A particle in a polyiamond of 45 triangles

·· ·· ·· ·· ·· ·· ▲A ▼B ▲C ▼D ▲E ··
▼F ▲G ·· ▲H ▼I ▲J ▼K ▲L ▼M ▲N ·· ··
·· ▼O ▲P ▼Q ▲R ▼S ▲T ▼U ▲V ▼W ▲X ▼Y
▼Z ▲a ▼b ▲c ▼d ▲e ▼f ▲g ▼h ▲i ▼j ··
·· ▼k ▲l ▼m ▲n ▼o ▲p ▼q ▲r ▼s ·· ··

These equilateral triangles of side 1 are joined along their common edges. Bound the lowest eigenvalue λ₁ of the continuum −∇² with hard walls. Is the uncorrected Crouzeix–Raviart level a lower bound?

Bounds are rounded outwards (lower ones down, upper ones up), and the tabulated levels μ are rounded down. Gaps and percentages come from the printed numbers.

The area is 45√3/4, so Faber–Krahn gives λ₁ ≥ 0.9324. Along the three lattice directions, chord lengths ℓ are at most (6, 5, 4) in R, S, T, U, c, d, e and f; (5, 5, 4) in m, n and o; (6, 4, 4) in P, Q, V, W, b, g and h. Each chord costs at least π²/ℓ², |∇ψ|² is 2/3 of the three squared derivatives' sum, and no triangle, listed or not, has a smaller Σ1/ℓ² than the first, so λ₁ ≥ (2π²/3)(1/36 + 1/25 + 1/16) ≥ 0.8571.

Crouzeix–Raviart functions are linear on each triangle and match only at edge midpoints. Their lowest level μ obeys μu = 16u − 4s, where s sums u over the other edges of an edge's two triangles. By Collatz–Wielandt, the largest s/u for any positive u on the 56 inner edges bounds μ from below:

edge | u | s | s/u ≤
AB | 14 | 35 + 16 = 51 | 3.643
AK | 35 | 14 + 56 + 59 = 129 | 3.686
BC | 16 | 14 + 14 + 31 = 59 | 3.688
CD | 14 | 16 + 31 + 4 = 51 | 3.643
CM | 31 | 16 + 14 + 53 + 32 = 115 | 3.710
DE | 4 | 14 | 3.500
FG | 3 | 8 | 2.667
GO | 8 | 3 + 26 = 29 | 3.625
HI | 21 | 36 + 41 = 77 | 3.667
HQ | 36 | 21 + 45 + 65 = 131 | 3.639
IJ | 41 | 21 + 56 + 73 = 150 | 3.659
JK | 56 | 35 + 41 + 73 + 59 = 208 | 3.715
JS | 73 | 41 + 56 + 83 + 92 = 272 | 3.727
KL | 59 | 35 + 56 + 53 + 76 = 220 | 3.729
LM | 53 | 31 + 59 + 76 + 32 = 198 | 3.736
LU | 76 | 59 + 53 + 92 + 80 = 284 | 3.737
MN | 32 | 31 + 53 + 34 = 118 | 3.688
NW | 34 | 32 + 59 + 35 = 126 | 3.706
OP | 26 | 8 + 45 + 41 = 94 | 3.616
PQ | 45 | 36 + 26 + 41 + 65 = 168 | 3.734
Pb | 41 | 26 + 45 + 32 + 50 = 153 | 3.732
QR | 65 | 36 + 45 + 83 + 79 = 243 | 3.739
RS | 83 | 73 + 65 + 79 + 92 = 309 | 3.723
Rd | 79 | 65 + 83 + 68 + 79 = 295 | 3.735
ST | 92 | 73 + 83 + 92 + 94 = 342 | 3.718
TU | 92 | 76 + 92 + 94 + 80 = 342 | 3.718
Tf | 94 | 92 + 92 + 85 + 82 = 351 | 3.735
UV | 80 | 76 + 92 + 59 + 70 = 297 | 3.713
VW | 59 | 34 + 80 + 70 + 35 = 219 | 3.712
Vh | 70 | 80 + 59 + 70 + 52 = 261 | 3.729
WX | 35 | 34 + 59 + 15 + 21 = 129 | 3.686
XY | 15 | 35 + 21 = 56 | 3.734
Xj | 21 | 35 + 15 + 27 = 77 | 3.667
Za | 13 | 32 + 15 = 47 | 3.616
ab | 32 | 41 + 13 + 15 + 50 = 119 | 3.719
ak | 15 | 13 + 32 + 10 = 55 | 3.667
bc | 50 | 41 + 32 + 68 + 45 = 186 | 3.720
cd | 68 | 79 + 50 + 45 + 79 = 253 | 3.721
cm | 45 | 50 + 68 + 22 + 27 = 167 | 3.712
de | 79 | 79 + 68 + 85 + 62 = 294 | 3.722
ef | 85 | 94 + 79 + 62 + 82 = 317 | 3.730
eo | 62 | 79 + 85 + 33 + 34 = 231 | 3.726
fg | 82 | 94 + 85 + 70 + 57 = 306 | 3.732
gh | 70 | 70 + 82 + 57 + 52 = 261 | 3.729
gq | 57 | 82 + 70 + 32 + 28 = 212 | 3.720
hi | 52 | 70 + 70 + 27 + 26 = 193 | 3.712
ij | 27 | 21 + 52 + 26 = 99 | 3.667
is | 26 | 52 + 27 + 15 = 94 | 3.616
kl | 10 | 15 + 22 = 37 | 3.700
lm | 22 | 45 + 10 + 27 = 82 | 3.728
mn | 27 | 45 + 22 + 33 = 100 | 3.704
no | 33 | 62 + 27 + 34 = 123 | 3.728
op | 34 | 62 + 33 + 32 = 127 | 3.736
pq | 32 | 57 + 34 + 28 = 119 | 3.719
qr | 28 | 57 + 32 + 15 = 104 | 3.715
rs | 15 | 26 + 28 = 54 | 3.600

So μ ≥ 16 − 4×243/65 = 68/65, from QR. Liu's bound 1/λ₁ ≤ 1/μ + (0.1893h)² allows for what such functions miss on triangles of side h. With h = 1 it gives λ₁ ≥ 1.008. From above, take a continuous piecewise linear ψ with these values on the lattice with h = 1/2, where dots lie on the wall:

                             ·   ·   ·   ·   ·
                           ·   3   3   1   0   ·
 ·   ·   ·       ·   ·   ·   6   7   5   ·   ·   ·
   ·   0   ·   ·   4   7  10  11  10   6   ·
     ·   0   ·   6  11  14  16  15  12   6   ·   ·   ·
       ·   2   7  12  16  19  19  16  12   6   2   ·
 ·   ·   ·   6  11  16  19  20  19  15  10   4   ·
   ·   1   4   9  13  16  18  18  15  11   5   ·
     ·   2   5   9  12  13  14  12  10   5   ·
       ·   2   4   6   7   7   7   6   4   ·
         ·   ·   ·   ·   ·   ·   ·   ·   ·

With Σψ² = 7741 and Σψψ′ = 21464 over neighbouring pairs, λ₁ ≤ 32(23223 − 21464)/(23223 + 21464) ≤ 1.260. On finer meshes, the same two methods give:

h | edges | μ | lower | upper | gap/upper | time
1/2 | 247 | 1.17018 | 1.1580 | 1.2489 | 7.3% | 20 ms
1/4 | 1034 | 1.1897 | 1.1865 | 1.2175 | 2.5% | 30 ms
1/8 | 4228 | 1.1971 | 1.1962 | 1.2073 | 0.92% | 0.1 s
1/16 | 17096 | 1.19989 | 1.19968 | 1.20377 | 0.34% | 1.5 s (also bounding λ₂ to λ₅)

Given λ₂ ≥ 2.5 from the last mesh, Lehmann–Goerisch with 3077 quartic functions narrows this to 1.201704 ≤ λ₁ ≤ 1.201721.

At h = 1, μ ≈ 1.120. With λ₁ ≈ 1.20171, and from h = 1 to 1/16, μ/λ₁ − 1 is −6.8%, −2.6%, −1.0%, −0.38% and −0.15%. So μ isn't seen to exceed λ₁ on these meshes, though only Liu's term guarantees a bound. That term accounts for 28% of the slack at h = 1/2 and 10% at 1/16.